Ground state of a quantum tree with seven Dirichlet ends

The wires are AB, AD, BC, BE, EF, EG, AO, DO, DO, FO, FO, GO, GO of length 1. On each, the Hamiltonian is −d²/dx². At an end marked O, ψ = 0. At the vertices A to G, ψ is continuous and its outgoing slopes add up to zero. Bound the lowest level λ₁.

Bounds are rounded outwards (lower ones down, upper ones up), and the tabulated energies are rounded up. Gaps come from the printed bounds.

The total length is 13, and cutting BC would isolate a part from O, so rearrangement onto an interval with one free end gives λ₁ ≥ π²/676 ≥ 0.0146.

The torsion function w solves −w″ = 1. Its vertex values, named after the vertices, obey Σ(own − neighbour's)/ℓ = Σℓ/2, summed over a vertex's wires, of lengths ℓ:

6A − 2B − 2D = 3
−2A + 6B − 2C − 2E = 3
−2B + 2C = 1
−2A + 6D = 3
−2B + 6E − 2F − 2G = 3
−2E + 6F = 3
−2E + 6G = 3

So (A, B, C, D, E, F, G) = (261, 428, 495, 154, 327, 176, 176)/134.

wire | ℓ | w, with x from the first end | maximum | ∫w | ∫w²
AB | 1 | 261/134 + 117x/67 − x²/2 | 3.194 at B | 2.6542 | 7.1758
AD | 1 | 261/134 − 20x/67 − x²/2 | 1.948 at A | 1.6318 | 2.7174
BC | 1 | 214/67 + x − x²/2 | 3.694 at C | 3.5274 | 12.4645
BE | 1 | 214/67 − 17x/67 − x²/2 | 3.194 at B | 2.9005 | 8.4616
EF | 1 | 327/134 − 42x/67 − x²/2 | 2.440 at E | 1.9602 | 3.9496
EG | 1 | 327/134 − 42x/67 − x²/2 | 2.440 at E | 1.9602 | 3.9496
AO | 1 | 261/134 − 97x/67 − x²/2 | 1.948 at A | 1.0572 | 1.4352
DO | 1 | 77/67 − 87x/134 − x²/2 | 1.149 at D | 0.6580 | 0.5444
DO | 1 | 77/67 − 87x/134 − x²/2 | 1.149 at D | 0.6580 | 0.5444
FO | 1 | 88/67 − 109x/134 − x²/2 | 1.313 at F | 0.7400 | 0.6928
FO | 1 | 88/67 − 109x/134 − x²/2 | 1.313 at F | 0.7400 | 0.6928
GO | 1 | 88/67 − 109x/134 − x²/2 | 1.313 at G | 0.7400 | 0.6928
GO | 1 | 88/67 − 109x/134 − x²/2 | 1.313 at G | 0.7400 | 0.6928

For a positive function, the least value of −w″/w is a lower bound (Barta), so λ₁ ≥ 1/max w ≥ 0.2707. As a trial state, w gives λ₁ ≤ ∫w/∫w² ≈ 19.968/44.014, at most 0.4537.

A bound on λ₂ comes from the trace of the Green function. Between vertices it is the inverse R of the conductance matrix, and 201R has the lower triangle

A: 99
B: 63 168
C: 63 168 369
D: 33 21 21 78
E: 27 72 72 9 117
F: 9 24 24 3 39 80
G: 9 24 24 3 39 13 80

Setting ψ = 0 at all vertices lowers no level, and reduces Σ1/λₙ by T = Σℓ(Rᵤᵤ + Rᵤᵥ + Rᵥᵥ)/3 = (330 + 210 + 705 + 357 + 236 + 236 + 99 + 78 + 78 + 80 + 80 + 80 + 80)/603 = 883/201. It leaves the lowest levels π² and π². So 1/λ₁ ≤ T + 1/π², or λ₁ ≥ 0.2225, and 1/λ₂ ≤ T + 2/π² − 1/0.4537, or λ₂ ≥ 0.418. That fails to clear 0.4537.

Grounding one more vertex (ψ = 0 there) gives a lowest level of at most λ₂. The new torsion function peaks at 27/11 for A, 1.112 for B, 1.762 for C, 44/13 for D, 57/26 for E, 33/10 for F and 33/10 for G. With B grounded it has A = 3/4, C = 1/2, D = 3/4, E = 15/14, F = 6/7, G = 6/7 and peaks on EF and on EG, so Barta gives λ₂ ≥ 0.899.

With more digits, the energy of w is 19.9677/44.0137 ≈ 0.45367, and its variance is 13/44.0137 − 0.45367² ≈ 0.08955. Temple's bound is 0.45367 − 0.08955/(0.899 − 0.45367), so λ₁ ≥ 0.2525, no better than Barta's 0.2707. Each further step solves −v″ = w and replaces w by v. The table gives its energy and variance, and Temple's bound both with λ₂ ≥ 0.899 and with λ₂ ≥ 1.28, which an exact count of levels proves.

step | upper | variance | lower, with 0.899 | with 1.28 | smaller gap/upper | time so far
1 | 0.4537 | 0.08955 | 0.2525 | 0.3453 | 24% | <1 ms
2 | 0.41856 | 0.00273 | 0.4128 | 0.4153 | 0.78% | 2 ms
3 | 0.416511 | 0.000175 | 0.41614 | 0.41630 | 0.051% | 3 ms
4 | 0.416368 | 1.27×10⁻⁵ | 0.416341 | 0.416353 | 0.0036% | 5 ms